Slowest relaxation of a stirred mixture of 4 species

N particles react by
2A ⇌ A + B, k = 1 forward, 1 back
A + B ⇌ 2B, k = 1 forward, 1 back
A + C ⇌ A + D, k = 1 forward, 1 back
A + C ⇌ B + C, k = 2 forward, 2 back
A + D ⇌ B + D, k = 1 forward, 1 back
2C ⇌ 2D, k = 2 forward, 2 back
C + D ⇌ 2D, k = 2 forward, 2 back
at rates k·nn′/N, or k·n(n − 1)/N for like reactants. Bound the master equation's least nonzero decay rate Δ, over all compositions, as N → ∞.

All bounds are rounded outwards (lower ones down, upper ones up). The percentage width comes from the printed bounds.

Write dp/dt = −Hp/N. Detailed balance holds at A:B:C:D = 1:1:1:1, so H is similar to a sum of positive terms hᵢⱼ, one for each pair of particles. It conserves n(C) + n(D). Two particles: H = [[2,−1,0], [−2,2,−2], [0,−1,2]] on AA,AB,BB; H = [[3,−1,−2,0], [−1,2,0,−1], [−2,0,2,0], [0,−1,0,1]] on AC,AD,BC,BD; H = [[4,0,−4], [0,2,−4], [−4,−2,8]] on CC,CD,DD. So a pair term has norm at most 11.124.

Upper bounds. The fractions obey a′ = −a² − 2ac − ad + b² + 2bc + bd, b′ = a² + 2ac + ad − b² − 2bc − bd, c′ = −ac + ad − 4c² − 2cd + 6d², d′ = ac − ad + 4c² + 2cd − 6d². Near an equilibrium, linear observables are eigenfunctions up to an error of order 1/√N, so each nonzero eigenvalue x of the linearized dynamics is at least Δ. Among the species present, its matrix is minus the Jacobian. For absent species it is instead minus the rate matrix of one such particle in that background, which counts as lost when a reaction leaves two of them. A search for equilibria with low x gave these examples. By composition A:B:C:D,
1:1:0:0 has [[2,−2,0,0], [−2,2,0,0], [0,0,1,−1], [0,0,−1,1]]/2, x²(x − 1)(x − 2) = 0, so Δ ≤ 1.
0:0:1:1 has [[3,−3,0,0], [−3,3,0,0], [0,0,10,−10], [0,0,−10,10]]/2, x²(x − 3)(x − 10) = 0, so Δ ≤ 3.
6:6:1:1 has [[15,−15,0,0], [−15,15,0,0], [0,0,16,−16], [0,0,−16,16]]/14, x²(7x − 15)(7x − 16) = 0, so Δ ≤ 15/7.
1:1:1:1 has [[5,−5,0,0], [−5,5,0,0], [0,0,11,−11], [0,0,−11,11]]/4, x²(2x − 5)(2x − 11) = 0, so Δ ≤ 5/2.
1:1:2:2 has [[8,−8,0,0], [−8,8,0,0], [0,0,21,−21], [0,0,−21,21]]/6, x²(3x − 8)(x − 7) = 0, so Δ ≤ 8/3.

Lower bounds. H² sums products of pair terms that coincide (≥ 0), share one particle (T) or are disjoint (R ≥ 0). If T + tR ≥ κH for n particles and some fixed t, averaging over the n-subsets of N particles gives T + tR(n − 3)/(N − 3) ≥ κH(N − 2)/(n − 2). For large N the left side is at most H², so Δ ≥ κ/(n − 2). For n = 3, κ is the least generalized eigenvalue away from the zero mode. On the classes of connected states on which H acts:
AAA,AAB,ABB,BBB: H = [[6,−2,0,0], [−6,6,−4,0], [0,−4,6,−6], [0,0,−2,6]], T = [[30,−16,6,0], [−48,42,−32,18], [18,−32,42,−48], [0,6,−16,30]], (κ − 2)(κ − 5)(κ − 8) = 0, κ = 2
AAC,AAD,ABC,ABD,BBC,BBD: H = [[8,−2,−3,0,0,0], [−2,6,0,−2,0,0], [−6,0,7,−1,−6,0], [0,−4,−1,5,0,−4], [0,0,−3,0,6,0], [0,0,0,−2,0,4]], T = [[52,−18,−31,6,16,0], [−18,30,6,−15,0,6], [−62,12,56,−7,−50,2], [12,−30,−7,26,2,−22], [16,0,−25,1,32,0], [0,6,1,−11,0,14]], 102κ⁵ − 2155κ⁴ + 16029κ³ − 50886κ² + 64635κ − 20775 = 0, κ = 0.4729
ACC,ACD,ADD,BCC,BCD,BDD: H = [[10,−1,−4,−4,0,0], [−2,7,−6,0,−3,0], [−4,−3,12,0,0,−2], [−4,0,0,8,0,−4], [0,−3,0,0,5,−4], [0,0,−2,−4,−2,10]], T = [[74,−8,−34,−52,2,24], [−16,46,−56,4,−23,22], [−34,−28,82,24,11,−38], [−52,2,24,48,0,−24], [4,−23,22,0,20,−20], [24,11,−38,−24,−10,36]], 125κ⁵ − 2920κ⁴ + 23764κ³ − 81593κ² + 121995κ − 64911 = 0, κ = 1.282
CCC,CCD,CDD,DDD: H = [[12,0,−4,0], [0,8,−4,−12], [−12,−4,12,−12], [0,−4,−4,24]], T = [[96,0,−48,48], [0,72,−8,−192], [−144,−8,144,−264], [48,−64,−88,408]], 3κ³ − 96κ² + 900κ − 2560 = 0, κ = 5.635
So Δ ≥ 0.472.
For n = 4, t = 1, κ is the least generalized eigenvalue away from the zero mode. On the classes of connected states on which H acts:
AAAA,AAAB,AABB,ABBB,BBBB: H = [[12,−3,0,0,0], [−12,12,−6,0,0], [0,−9,12,−9,0], [0,0,−6,12,−12], [0,0,0,−3,12]], T + R = [[144,−60,16,0,0], [−240,192,−120,48,0], [96,−180,208,−180,96], [0,48,−120,192,−240], [0,0,16,−60,144]], (κ − 4)(3κ − 28)(3κ − 44)(κ − 20) = 0, κ = 4
the 8 states connected to AAAC: κ = 1.2338
the 9 states connected to AACC: κ = 2.7303
the 8 states connected to ACCC: κ = 5.5018
CCCC,CCCD,CCDD,CDDD,DDDD: H = [[24,0,−4,0,0], [0,18,−4,−12,0], [−24,−6,20,−12,−24], [0,−12,−8,30,−24], [0,0,−4,−6,48]], T + R = [[480,0,−128,48,96], [0,360,−48,−384,384], [−768,−72,544,−288,−1056], [192,−384,−192,984,−1440], [96,96,−176,−360,2016]], 19κ⁴ − 2020κ³ + 75168κ² − 1164096κ + 6384896 = 0, κ = 14.208
So Δ ≥ 0.616.

Lower bounds on Δ as n grows. Knabe's version uses only the n-particle gap ε and the pair term's norm, and the other columns are κ/(n − 2):
n | largest matrix | gap ε of H ≥ | Knabe (ε − 11.124)/(n − 2) | t = 0 | t = 1 | t = 100 | seconds
3 | 6 | 1.592 | none | 0.472 | 0.472 | 0.472 | 0.05
4 | 9 | 2.566 | none | 0.559 | 0.616 | 0.975 | 0.07
5 | 12 | 3.552 | none | 0.614 | 0.697 | 0.988 | 0.07
7 | 20 | 5.536 | none | 0.685 | 0.786 | 0.9941 | 0.1
10 | 36 | 8.525 | none | 0.749 | 0.850 | 0.9967 | 0.2
15 | 72 | 13.51 | 0.183 | 0.809 | 0.900 | 0.9981 | 0.4
25 | 182 | 23.51 | 0.538 | 0.868 | 0.940 | 0.9989 | 2

So 0.9989 ≤ Δ ≤ 1, a width of 0.11% of the upper bound. A worst state (uncertified) at n = 25, t = 100 has mean composition 48:48:2:2%, against 50:50:0:0% for the best equilibrium above.